Vibrational levels v = 0 to 6 of ⁶⁶Zn¹⁹F

The ²Σ⁺ state of ⁶⁶Zn¹⁹F, not rotating and with electron spin ignored, is modelled in cm⁻¹ on the whole line by

H = −3.303 d²/dx² + V, V = 28600y² − 1900y³ + 4100y⁴ − 600y⁵, y = 1 − e⁻ˣ < 1.

Here x = 1.7(r − 1.779) for a bond length r in Å, and the reduced mass 14.748 u gives the kinetic coefficient K = 3.303. V was fitted to CCSD(T)/def2-TZVPP energies from 1.59 to 2.18 Å (rms error 4 cm⁻¹ about its unrounded minimum) and made to keep a single well outside that range; the rounded numbers define H.

Enclose the eigenvalues E₀ < … < E₆. Could a single Morse curve have these 7 levels? All claims are about this model, not about experiment.

Bounds, including derived ones and any figure marked "at least", are rounded outwards (lower ones down, upper ones up). Unless stated otherwise, widths and differences come from the printed numbers.

A lower bound on E₆ from a trial function needs one on E₇ first. The Morse curve M = 28800(y − 0.002)² − 14 lies under V, since V − M ≈ 13.88 + 115.2y − 200y² − 1900y³ + 4100y⁴ − 600y⁵ is never negative for y ≤ 1 (Sturm's theorem). Its levels, 615.6177(v + ½) − 3.303(v + ½)² − 14, are lower bounds by the min–max principle: E₀ ≥ 292.9, E₁ ≥ 901.9, E₂ ≥ 1504.4, E₃ ≥ 2100.2, E₄ ≥ 2689.3, E₅ ≥ 3271.9, E₆ ≥ 3847.9 and E₇ ≥ 4417.3.

As trial functions take φ_v = exp(−(93.04 − v)x − 93.8e⁻ˣ) L_v^(186.08 − 2v)(187.6e⁻ˣ), with L a Laguerre polynomial. They are the eigenfunctions of a Morse curve close to 29061(y − 0.00277)², and their mean energies ε and variances σ² are rational. Kato's inequalities, ε − σ²/(β − ε) ≤ E_v ≤ ε + σ²/(ε − α) for E_(v−1) ≤ α < ε < β ≤ E_(v+1), pass each level's best bound so far to its neighbour. Going down, the first step is 3870.553 − 503.9/(4417.3 − 3870.553) for E₆. Going up from E₀ ≤ 306.97, the first step is 915.645 + 203.2/608.675 for E₁.

v | ε | σ² | lower | upper
0 | 306.960 | 96.01 | 306.80 | 306.97
1 | 915.645 | 203.2 | 915.30 | 915.98
2 | 1518.453 | 215.9 | 1518.09 | 1518.82
3 | 2115.366 | 194.2 | 2115.03 | 2115.70
4 | 2706.365 | 196.9 | 2706.02 | 2706.70
5 | 3291.433 | 281.6 | 3290.94 | 3291.92
6 | 3870.553 | 503.9 | 3869.63 | 3871.43

Lehmann's method uses all functions at once: if (H − λ)(H − 4417.3) is negative on a j-dimensional space, at least j levels lie between λ and 4417.3, and as at most 7 lie below that, E_(7−j) > λ. Take exp(−(87.04 + k)x − 93.8e⁻ˣ) for k = 0, …, N − 1, which span φ₀ to φ₆ at N = 7. With Ritz values from above, the widths for some of the levels, in parts per million of the fundamental (608.8 cm⁻¹), are as follows. The first row is the table above, and the others are taken before rounding. Only the first row's time includes optimizing the exponents.

functions | E₀ | E₁ | E₃ | E₄ | E₅ | E₆ | time
one each | 280 | 1100 | 1100 | 1100 | 1600 | 3000 | 700 ms
N = 7 | 0.0036 | 0.20 | 34 | 120 | 320 | 1300 | 9 ms
N = 11 | <0.001 | <0.001 | 0.0013 | 0.017 | 0.14 | 3.7 | 10 ms
N = 15 | <0.001 | <0.001 | <0.001 | <0.001 | <0.001 | <0.001 | 10 ms

Combining the same 7 functions divides the width by 78000 for E₀, and by 2.3 for E₆. For v = 2 and 3, ε is provably below E_v (by up to 0.031), so the mean alone would have been a false upper bound. The best of these enclosures for ⁶⁶Zn¹⁹F, rounded outwards, are:

v | E_v | E_v − 2E_(v−1) + E_(v−2)
0 | [306.81512, 306.81513] | –
1 | [915.60849, 915.60850] | –
2 | [1518.47531, 1518.47532] | [−5.92657, −5.92653]
3 | [2115.39748, 2115.39749] | [−5.94467, −5.94463]
4 | [2706.35747, 2706.35748] | [−5.96220, −5.96216]
5 | [3291.33830, 3291.33831] | [−5.97918, −5.97914]
6 | [3870.32348, 3870.32349] | [−5.99567, −5.99563]

A Morse spectrum has equal second differences, so these levels are not one. Extrapolating it from the lowest three gives 15E₂ − 24E₁ + 10E₀ for v = 6. That lies in [3870.67685, 3870.67734], and is too high by at least 0.35 cm⁻¹.

Gaps and ratios use the printed bounds unless stated. Intermediate decimals and uncertified values are each rounded from full precision.